15 to 102 fermions held together by a logarithmic potential

N identical fermions move in the three-dimensional continuum at zero total momentum, with H = Σpᵢ²/2m + Σv(rᵢⱼ) over all pairs and v(r) = ln r. Units are ħ = m = 1. They have four spin states. Bound the bottom E of the spectrum when these hold 4 + 4 + 4 + 3, 9 + 5 + 4 + 3 or 35 + 35 + 22 + 10 particles.

Bounds are rounded outwards (lower ones down, upper ones up), with each boson energy in the summary rounded up. Gaps come from the printed numbers.

Pairs. At zero total momentum H is the sum over pairs of ap² + v with a = 2/N (Hall–Post), so an even pair is above that operator's lowest even level, and an odd pair above its lowest odd one. Even pairs outnumber odd ones by at most Σ(column − row) over the Young diagram whose columns are the spin populations.
Stars. H is also half the sum, over each choice of a central particle, of the others moving independently around it in ap² + v with a = 1/(N − 1) (Lévy-Leblond). They must fill its levels by Pauli's rule. Let Fₙ be the sum of the lowest n states; labels such as 1p count the levels within a partial wave. A spin state with n particles then contributes [(N − n)Fₙ + nFₙ₋₁]/2.
Upper bounds come from determinants of oscillator orbitals, the lowest being exp(−r²/2s), filled in the order x, y, z, xx, xy, xz, yy, …. With Q quanta, their internal kinetic energy is (Q + (3/2)(N − 1))/2s, and their potential energy is a sum of Talmi integrals Iₖ, the means of v in the densities r²ᵏ exp(−r²/2s). As v is concave in r², any tangent α + λr² lies above it, and that solvable problem bounds E from the same side (envelope theory).

N = 4 + 4 + 4 + 3. At a = 2/15 the even and odd levels are at least 0.0368 and 0.6336. The diagram gives 0, so on average at least 52.5 of the 105 pairs are odd, and E ≥ 52.5 × 0.0368 + 52.5 × 0.6336 ≥ 35.19. At a = 1/14 the lowest states are at or above −0.2752 (1s) and 0.3216 (1p ×3), so E ≥ 16.5 F₄ + 12 F₃ + 1.5 F₂ = 16.5 × 0.6896 + 12 × 0.3680 + 1.5 × 0.0464 ≥ 15.86. The determinant has Q = 11 and ⟨H⟩ = 16/s + (165/4)I₀ + 45I₁ + (75/4)I₂. At s = 0.305, I₀, I₁, … ≈ −0.22890, 0.10443, 0.30443, so ⟨H⟩ ≈ 52.46 + 0.97 and E ≤ 53.43. The tangent at r = 1.18 has α ≈ −0.3345 and λ ≈ 0.3591, so E ≤ 105α + 32√(30λ) ≤ 69.91.

N = 9 + 5 + 4 + 3. At a = 2/21 the even and odd levels are at least −0.1314 and 0.4654. The diagram gives −33, so on average at least 121.5 of the 210 pairs are odd, and E ≥ 88.5 × (−0.1314) + 121.5 × 0.4654 ≥ 44.91. At a = 1/20 the lowest states are at or above −0.4536 (1s), 0.1432 (1p ×3), 0.3495 (2s) and 0.5154 (1d ×5), so E ≥ 6 F₉ + 4.5 F₈ + 8 F₅ + 11 F₄ + 11 F₃ + 1.5 F₂ = 6 × 2.3871 + 4.5 × 1.8717 + 8 × 0.3255 + 11 × (−0.0240) + 11 × (−0.1672) + 1.5 × (−0.3104) ≥ 22.78. The determinant has Q = 23 and ⟨H⟩ = 26.5/s + (991/16)I₀ + 98I₁ + (19/2)I₂ + (151/4)I₃ + (45/16)I₄. At s = 0.252, I₀, I₁, … ≈ −0.3243445, 0.008988815, 0.2089888, 0.3518460, 0.4629571, so ⟨H⟩ ≈ 105.1587 − 2.6385 and E ≤ 102.53. The tangent at r = 1.16 has α ≈ −0.3516 and λ ≈ 0.3716, so E ≤ 210α + 53√(42λ) ≤ 135.55.

N = 35 + 35 + 22 + 10. At a = 1/51 the even and odd levels are at least −0.9216 and −0.3248. The diagram gives −1357, so at least 3254 of the 5151 pairs are odd, and E ≥ 1897 × (−0.9216) + 3254 × (−0.3248) ≥ −2806. At a = 1/101 the lowest states are at or above −1.2633 (1s), −0.6665 (1p ×3), −0.4602 (2s), −0.2943 (1d ×5), −0.1567 (2p ×3), −0.0235 (1f ×7), −0.0180 (3s), 0.0798 (2d ×5), 0.1833 (3p ×3) and 0.1895 (1g ×9), so E ≥ 67 F₃₅ + 35 F₃₄ + 40 F₂₂ + 11 F₂₁ + 46 F₁₀ + 5 F₉ = 67 × (−3.7612) + 35 × (−3.9507) + 40 × (−5.7673) + 11 × (−5.8471) + 46 × (−5.1945) + 5 × (−4.9002) ≥ −949. The determinant has Q = 278 and ⟨H⟩ = 214.75/s + ⟨V⟩. At s = 0.0834, ⟨H⟩ ≈ 2575 − 1691 and E ≤ 884. The tangent at r = 0.842 has α ≈ −0.6720 and λ ≈ 0.7053, so E ≤ 5151α + 429.5√(204λ) ≤ 1691.

Summary. The first bound puts every pair in the even level. The gap is between the best lower bound and the upper one, relative to the trial state's kinetic energy.
N | no Pauli rule | parity | stars | upper bound | gap
4 + 4 + 4 + 3 | 3.86 | 35.19 | 15.86 | 53.43 | 35% (parity)
9 + 5 + 4 + 3 | −27.60 | 44.91 | 22.78 | 102.53 | 55% (parity)
35 + 35 + 22 + 10 | −4748 | −2806 | −949 | 884 | 71% (stars)
Subtracting the energy of a Gaussian state of as many bosons proves that antisymmetry costs at least 35.19 − 6.32 = 28.87 for N = 15, 44.91 + 22.70 = 67.61 for N = 21 and −949 + 4627 = 3678 for N = 102.